Proving Temple's hypothesis for ¹Σ⁺, ³Σ⁺ and ³Π in CB⁹⁺ at R = 0.6 bohr

Two electrons move in the continuum around fixed nuclei: C and B are a distance R apart, where R = 0.6. In atomic units Ĥ = h₁ + h₂ + 1/r₁₂, with h = −∇²/2 − 6/r_C − 5/r_B. Energies omit the nuclear repulsion, 30/0.6 = 50. The point group is C∞v, of whose rotations about the z axis only multiples of 45° are used to sort the states. In each of the sectors ¹Σ⁺ (totally symmetric), ³Σ⁺ and ³Π (transforming like x), the levels are E₀ ≤ E₁ ≤ …, with each multiplet counted once. How much repulsion must a bound on E₁ keep for Temple's inequality to bound E₀?

Bounds are rounded outwards (lower ones and ρ down, upper ones up). Gaps and widths come from the printed numbers, and the gaps are rounded up.

For a normalized ψ of K symmetrized correlated Gaussians, λ = ⟨Ĥ⟩ is an upper bound and r = (Ĥ − λ)ψ is the residual. If λ < ρ ≤ E₁, then (Ĥ − E₀)(Ĥ − ρ) ≥ 0, which gives Temple's E₀ ≥ λ − ‖r‖²/(ρ − λ). Even with half its kinetic energy, h is certified to stay above −47. So with T the electrons' kinetic energy and any s > 0, Ĥ + c ≥ (T + s)/2 for c = 94 + s/2. Dividing the product by Ĥ + c discounts the residual's short wavelengths, and gives the weighted bound E₀ ≥ λ − μ(ρ + c)/(ρ − λ) for a certified μ ≥ 2⟨r|(T + s)⁻¹|r⟩. Both norms are rounded up far enough to cover the rounding of λ.

The states of h below −5.3 are counted by the eigenvalues above 1 of its Birman–Schwinger kernel. Expanding that in 1300 Sturmians, with a bound on the rest, shows that eigenvalue number 14 is at most 0.951, so there are only 13: 5×σ + 3×π + δ. Gaussian orbitals |i⟩ approximate those, and 3×σ + 2×π more, marked °, allow for correlation. Bounds on their residuals prove h ≥ Σ eᵢ|i⟩⟨i| − 5.3(1 − P), where P projects on all 20. These are the main ones used below, with their radius about the centre of charge, their mean inverse distance from each kind of centre (which shows where they sit) and their e:

orbital | √⟨r²⟩ | ⟨1/r_C⟩ | ⟨1/r_B⟩ | e
1σ | 0.365 | 5.27 | 2.35 | −27.135
2σ | 0.452 | 2.71 | 4.68 | −20.682
1π | 0.671 | 1.80 | 1.66 | −11.381
3σ | 0.940 | 1.61 | 1.23 | −9.440
4σ | 0.82 | 1.70 | 1.74 | −8.036
5σ | 1.1 | 1.19 | 1.41 | −7.536
2π | 0.99 | 1.27 | 1.29 | −6.961
3π | 1.5 | 0.92 | 0.88 | −5.569
6σ° | 0.87 | 2.82 | 1.98 | −4.098
7σ° | 0.72 | 3.60 | 3.40 | −2.833
4π° | 0.84 | 2.09 | 2.21 | −2.049
8σ° | 0.86 | 3.04 | 3.36 | −1.863
5π° | 1.0 | 2.21 | 1.75 | −0.995

Without repulsion a configuration has its bare energy, the sum of its e. A state with an electron outside P is only known to lie above −27.135 − 5.3 = −32.435, a ceiling on every bound from these orbitals. Bazley's projection restores part of the repulsion: by Cauchy–Schwarz, 1/r₁₂ is at least the operator that is (Q r₁₂ Q)⁻¹ on a set Q of configurations and 0 elsewhere, so that replacement lowers every level. A bound is set either by an eigenvalue of the matrix inside Q or by something left outside. Q starts from the lowest two configurations. Each later step adds the lowest one outside if that holds the bound down, and otherwise the one that gains most at that step. The first few give a certificate: with their bare energies D on a diagonal and a rounded matrix M ≥ Q r₁₂ Q, completing squares in D + M⁻¹ − x leaves as many negative ones as there are eigenvalues below x. That is done with the exact M⁻¹ and shown rounded, without terms under 0.0005, and rounding M and x can leave it a little below the table's row for the same configurations. The conclusions use each table's last row, and not these short certificates. Each table also shows how far below λ the two bounds on E₀ fall with that ρ, rounded up.

¹Σ⁺ has 8·9/2 (σ⊗σ) + 5·6/2 (π⊗π) + 1·2/2 (δ⊗δ) = 52 configurations. With K = 256 (25 s), λ = −51.190550, ‖r‖² = 5.41, s = 20, c = 104 and μ = 1.13×10⁻⁵.

added to Q | its bare energy | ρ set by | ρ | ρ − λ | Temple gap | weighted gap
nothing |  | 1σ 2σ | −47.82 | 3.370550 | 1.61 | 0.000189
(1σ)² | −27.135 − 27.135 = −54.270 | 1σ 2σ | −47.82 | 3.370550 | 1.61 | 0.000189
1σ 2σ | −27.135 − 20.682 = −47.817 | Q's matrix | −45.60 | 5.590550 | 0.968 | 0.000119
1σ 5σ | −27.135 − 7.536 = −34.671 | Q's matrix | −45.55 | 5.640550 | 0.960 | 0.000118
1σ 8σ° | −27.135 − 1.863 = −28.998 | Q's matrix | −45.48 | 5.710550 | 0.948 | 0.000116
(2σ)² | −20.682 − 20.682 = −41.364 | Q's matrix | −45.44 | 5.750550 | 0.941 | 0.000116
1σ 7σ° | −27.135 − 2.833 = −29.968 | Q's matrix | −45.41 | 5.780550 | 0.936 | 0.000115
all 52 |  | Q's matrix | −45.18 | 6.010550 | 0.901 | 0.000111

Dropping the repulsion already gives ρ > λ. For the first three, with x = −45.556:

rows of M | rows of M⁻¹, to four decimals | diagonal of D + M⁻¹ − x
0.421  −0.098  −0.017 | 2.5008  0.5250  0.0821 | −6.2132
−0.098  0.482  −0.097 | 0.5250  2.2211  0.1972 | −0.0399
−0.017  −0.097  1.138 | 0.0821  0.1972  0.8968 | 11.7818

The quadratic form is about 11.782(v₃ + 0.007v₁ + 0.017v₂)² − 6.214(v₁ − 0.084v₂)² + 0.0009v₂². Outside Q nothing is below (2σ)² at −41.364, so E₁ ≥ −45.556, against the table's −45.55.

³Σ⁺ has 8·7/2 (σ⊗σ) + 5·4/2 (π⊗π) = 38 configurations. With K = 256 (37 s), λ = −46.1567450, ‖r‖² = 4.82, s = 20, c = 104 and μ = 9.06×10⁻⁶.

added to Q | its bare energy | ρ set by | ρ | ρ − λ | Temple gap | weighted gap
nothing |  | 1σ 3σ | −36.58 | 9.5767450 | 0.504 | 0.0000638
1σ 2σ | −27.135 − 20.682 = −47.817 | 1σ 3σ | −36.58 | 9.5767450 | 0.504 | 0.0000638
1σ 3σ | −27.135 − 9.440 = −36.575 | Q's matrix | −35.49 | 10.6667450 | 0.452 | 0.0000582
1σ 6σ° | −27.135 − 4.098 = −31.233 | Q's matrix | −35.41 | 10.7467450 | 0.449 | 0.0000579
2σ 5σ | −20.682 − 7.536 = −28.218 | Q's matrix | −35.40 | 10.7567450 | 0.449 | 0.0000578
2σ 8σ° | −20.682 − 1.863 = −22.545 | Q's matrix | −35.39 | 10.7667450 | 0.448 | 0.0000578
1π 5π° | −11.381 − 0.995 = −12.376 | Q's matrix | −35.39 | 10.7667450 | 0.448 | 0.0000578
all 38 |  | Q's matrix | −35.36 | 10.7967450 | 0.447 | 0.0000576

Dropping the repulsion already gives ρ > λ. For the first three, with x = −35.411:

rows of M | rows of M⁻¹, to four decimals | diagonal of D + M⁻¹ − x
0.672  −0.023  −0.020 | 1.4914  0.0515  0.0528 | −10.9146
−0.023  0.916  −0.243 | 0.0515  1.1889  0.3615 | 0.0249
−0.020  −0.243  0.802 | 0.0528  0.3615  1.3577 | 5.5357

The quadratic form is about −10.915(v₁ − 0.005v₂ − 0.005v₃)² + 5.536(v₃ + 0.065v₂)² + 0.0015v₂². Outside Q nothing is below 1σ 4σ at −35.171, so E₁ ≥ −35.411, against the table's −35.41.

³Π has 8·5 (σ⊗π) + 5·1 (π⊗δ) = 45 configurations. With K = 256 (52 s), λ = −36.95590, ‖r‖² = 6.20, s = 20, c = 104 and μ = 5.74×10⁻⁵. This ψ also reaches ³Φ, which Bazley's bound puts above −32.435.

added to Q | its bare energy | ρ set by | ρ | ρ − λ | Temple gap | weighted gap
nothing |  | 1σ 2π | −34.10 | 2.85590 | 2.18 | 0.00141
1σ 1π | −27.135 − 11.381 = −38.516 | 1σ 2π | −34.10 | 2.85590 | 2.18 | 0.00141
1σ 2π | −27.135 − 6.961 = −34.096 | Q's matrix | −33.09 | 3.86590 | 1.61 | 0.00106
1σ 4π° | −27.135 − 2.049 = −29.184 | Q's matrix | −33.01 | 3.94590 | 1.58 | 0.00104
2σ 1π | −20.682 − 11.381 = −32.063 | Q's matrix | −33.01 | 3.94590 | 1.58 | 0.00104
3σ 2π | −9.440 − 6.961 = −16.401 | Q's matrix | −33.00 | 3.95590 | 1.57 | 0.00104
1π 5σ | −11.381 − 7.536 = −18.917 | Q's matrix | −33.00 | 3.95590 | 1.57 | 0.00104
all 45 |  | Q's matrix | −32.99 | 3.96590 | 1.57 | 0.00103

Dropping the repulsion already gives ρ > λ. For the first three, with x = −33.007:

rows of M | rows of M⁻¹, to four decimals | diagonal of D + M⁻¹ − x
0.737  −0.061  −0.013 | 1.3660  0.0989  0.0554 | −4.1430
−0.061  0.993  −0.269 | 0.0989  1.1150  0.3761 | 0.0260
−0.013  −0.269  0.801 | 0.0554  0.3761  1.3756 | 5.1986

The quadratic form is about 5.199(v₃ + 0.011v₁ + 0.072v₂)² − 4.144(v₁ − 0.023v₂)² + 0.0010v₂². Outside Q nothing is below 1σ 3π at −32.704, so E₁ ≥ −33.007.

Below, E₀ is enclosed by λ and the smallest gap. Separate Ritz calculations bound E₁ from above. The width of E₀'s enclosure is given relative to the ionization energy (the ion's ground energy, from a separate trial function, less this level's upper bound: −27.132 + 51.190 = 24.058 for ¹Σ⁺, −27.132 + 46.156 = 19.024 for ³Σ⁺, −27.132 + 36.955 = 9.823 for ³Π).

sector | leading configurations of E₀ → E₁ (uncertified) | E₀ | width | E₁ | E₁ − E₀
¹Σ⁺ | (1σ)² (98%) → 1σ 2σ (97%) | [−51.190661, −51.190550] | 0.00046% | [−45.18, −44.899] | [6.010, 6.292]
³Σ⁺ | 1σ 2σ (over 99%) → 1σ 3σ (99%) | [−46.1568026, −46.1567450] | 0.00030% | [−35.36, −35.316] | [10.796, 10.841]
³Π | 1σ 1π (over 99%) → 1σ 2π (over 99%) | [−36.95693, −36.95590] | 0.010% | [−32.99, −32.904] | [3.965, 4.053]

The second Ritz value of ψ's Gaussians, −35.259 in ³Σ⁺ and −32.866 in ³Π, is above E₁ and would be a false ρ. The lowest triplet is ³Σ⁺, as the same methods give ³Π ≥ −36.95693 and at least −32.435 in every other sector.